A particle in a floor plan of 14 rectangles

· · A · B C
D E F G H I
J K L · · ·
M N · · · ·

The columns are 2, 1, 3, 2, 1 and 2 wide, and the rows, from the top, 1, 2, 4 and 1 high. Bound the lowest eigenvalue λ of the continuum −∇² in the lettered region, with ψ = 0 on its walls. Which shared edges matter most to the lower bound?

Bounds are rounded outwards (lower ones down, upper ones up). Gaps and losses come from the printed bounds.

Enlarging the region lowers λ, so the enclosing 11×8 box gives λ ≥ π²(1/121 + 1/64) ≥ 0.2357. Rounding it into a disc of the same area 55 also lowers it (Faber–Krahn), so λ ≥ 2.4048²π/55 ≥ 0.3303. Along a wall-to-wall chord of length ℓ, the kinetic energy is at least π²/ℓ² per unit probability. Summed over the axis-parallel chords through a point, 1/ℓ² is 1/121 + 1/49 = 170/5929 in D, E and F; 1/49 + 1/36 = 85/1764 in J, K and L; 1/121 + 1/9 = 130/1089 in H and I; 1/49 + 1/9 = 58/441 in A, M and N; 1/9 + 1/9 = 2/9 in B and C; 1/121 + 1/4 = 125/484 in G. So λ ≥ 170π²/5929 ≥ 0.2829.

The inscribed 6×6 rectangle DEFJKL gives λ ≤ π²/18 ≤ 0.5484. A better trial state mixes the normalized ground states of four rectangles, each extended by zero: u₁ on DEFJKL (6×6, level 0.5484), u₂ on AFL (3×7, level 1.299), u₃ on DEJKMN (3×7, level 1.299) and u₄ on DEFGHI (11×2, level 2.549). Where they overlap, (∫uᵢuⱼ, ∫∇uᵢ·∇uⱼ) is (0.578, 0.276) for u₁u₂ and u₁u₃; (0.237, 0.0844) for u₁u₄; (0.327, 0.0927) for u₂u₄; (0.0786, 0.0223) for u₃u₄. These are rounded to the safe side, and ψ = 50u₁ + 3u₂ + 3u₃ + u₄ has ∫ψ² ≥ 2891.9336 and ∫|∇ψ|² ≤ 1571.661, so λ ≤ 0.5435.

Hersch's method gives each shared edge its own number p, and adds p∫ψ² over that edge to the energy on one side and −p∫ψ² on the other, which changes nothing in total. Each rectangle then separates into intervals with these Robin coefficients at their ends (∞ at walls), and λ is at least the lowest rectangle's level. The table gives each interval's two coefficients and its ground state, with rounded constants and coordinates measured within the rectangle, and adds up the exact levels, each rounded down.

rectangle | x ends: ground state | y ends: ground state | level ≥
A | (∞, ∞): sin(πx/3) | (−1.19, ∞): sinh(0.769(1−y)) | 1.096 − 0.593 = 0.503
B | (∞, 0.87): sin(1.98x) | (−1.95, ∞): sinh(1.86(1−y)) | 3.936 − 3.450 = 0.486
C | (−0.87, ∞): sinh(0.803(2−x)) | (−0.59, ∞): sin(1.06(1−y)) | −0.645 + 1.133 = 0.488
D | (∞, −0.38): sin(0.414x) | (−0.27, ∞): sin(0.561(2−y)) | 0.171 + 0.314 = 0.485
E | (0.38, −0.19): cos(0.333x − 0.85) | (−0.22, ∞): sin(0.613(2−y)) | 0.110 + 0.375 = 0.485
F | (0.19, 1.4): sin(0.521(3−x) + 0.36) | (−0.14, 1.19): sin(0.454(2−y) + 0.36) | 0.271 + 0.205 = 0.476
G | (−1.4, 1.04): cosh(1.40(2−x) + 0.96) | (∞, ∞): sin(πy/2) | −1.965 + 2.467 = 0.502
H | (−1.04, 0.85): cosh(1.07(1−x) + 1.1) | (∞, 1.95): sin(1.28y) | −1.142 + 1.639 = 0.497
I | (−0.85, ∞): sinh(0.777(2−x)) | (∞, 0.59): sin(1.04y) | −0.605 + 1.087 = 0.482
J | (∞, −0.29): sin(0.538x) | (1.01, 0.27): sin(0.432y + 0.40) | 0.289 + 0.186 = 0.475
K | (0.29, 0.02): cos(0.535x − 0.50) | (1.64, 0.22): sin(0.442y + 0.26) | 0.285 + 0.195 = 0.480
L | (−0.02, ∞): sin(0.511(3−x)) | (∞, 0.14): sin(0.466y) | 0.260 + 0.216 = 0.476
M | (∞, −0.1): sin(0.716x) | (∞, −1.01): sinh(0.173y) | 0.512 − 0.031 = 0.481
N | (0.1, ∞): sin(1.63(1−x)) | (∞, −1.64): sinh(1.48y) | 2.663 − 2.184 = 0.479

Hence λ ≥ 0.475, set by J. Subdividing tightens this. Each row below uses the optimal p on its grid for the lower bound, and Rayleigh–Ritz with piecewise biquadratic functions for the upper one. Graded parts grow as 1:3:5:… from both ends.

parts per side | numbers p | functions | lower | upper | gap/upper | time
1 | 17 | 35 | 0.479 | 0.508 | 5.7% | 10 ms
2 equal | 90 | 181 | 0.487 | 0.503 | 3.2% | 30 ms
4 equal | 404 | 809 | 0.4935 | 0.5010 | 1.5% | 40 ms
8 equal | 1704 | 3409 | 0.4969 | 0.5004 | 0.70% | 0.1 s
8 graded | 1704 | 3409 | 0.4984 | 0.5001 | 0.34% | 0.2 s
16 graded | 6992 | 13985 | 0.49950 | 0.49998 | 0.096% | 1.0 s

The certificate's 0.475 closes 85% of the gap between Faber–Krahn's 0.3303 and the upper bound 0.49998.

The undivided rectangles give 0.4791 with optimal p. Here one edge at a time is held at p = 0, a plain Neumann cut, and the others are re-optimized.

edge | size of its best p | λ ≥ | loss
A–F | 1.20 | 0.4031 | 0.0760
J–K | 0.29 | 0.4123 | 0.0668
F–G | 1.41 | 0.4310 | 0.0481
K–N | 1.64 | 0.4453 | 0.0338
J–M | 1.01 | 0.4590 | 0.0201
F–L | 0.14 | 0.4652 | 0.0139
D–E | 0.38 | 0.4659 | 0.0132
E–K | 0.23 | 0.4711 | 0.0080
E–F | 0.19 | 0.4714 | 0.0077
D–J | 0.27 | 0.4721 | 0.0070
K–L | 0.02 | 0.4783 | 0.0008
G–H | 1.05 | 0.4791 | <0.0001
M–N | 0.10 | 0.4791 | <0.0001
B–H | 1.95 | 0.4791 | <0.0001

No other edge costs more than the last row. The largest p, 1.95 at B–H, isn't the most needed: its two rectangles hold <0.1% of the best trial state, and those of A–F hold 15%.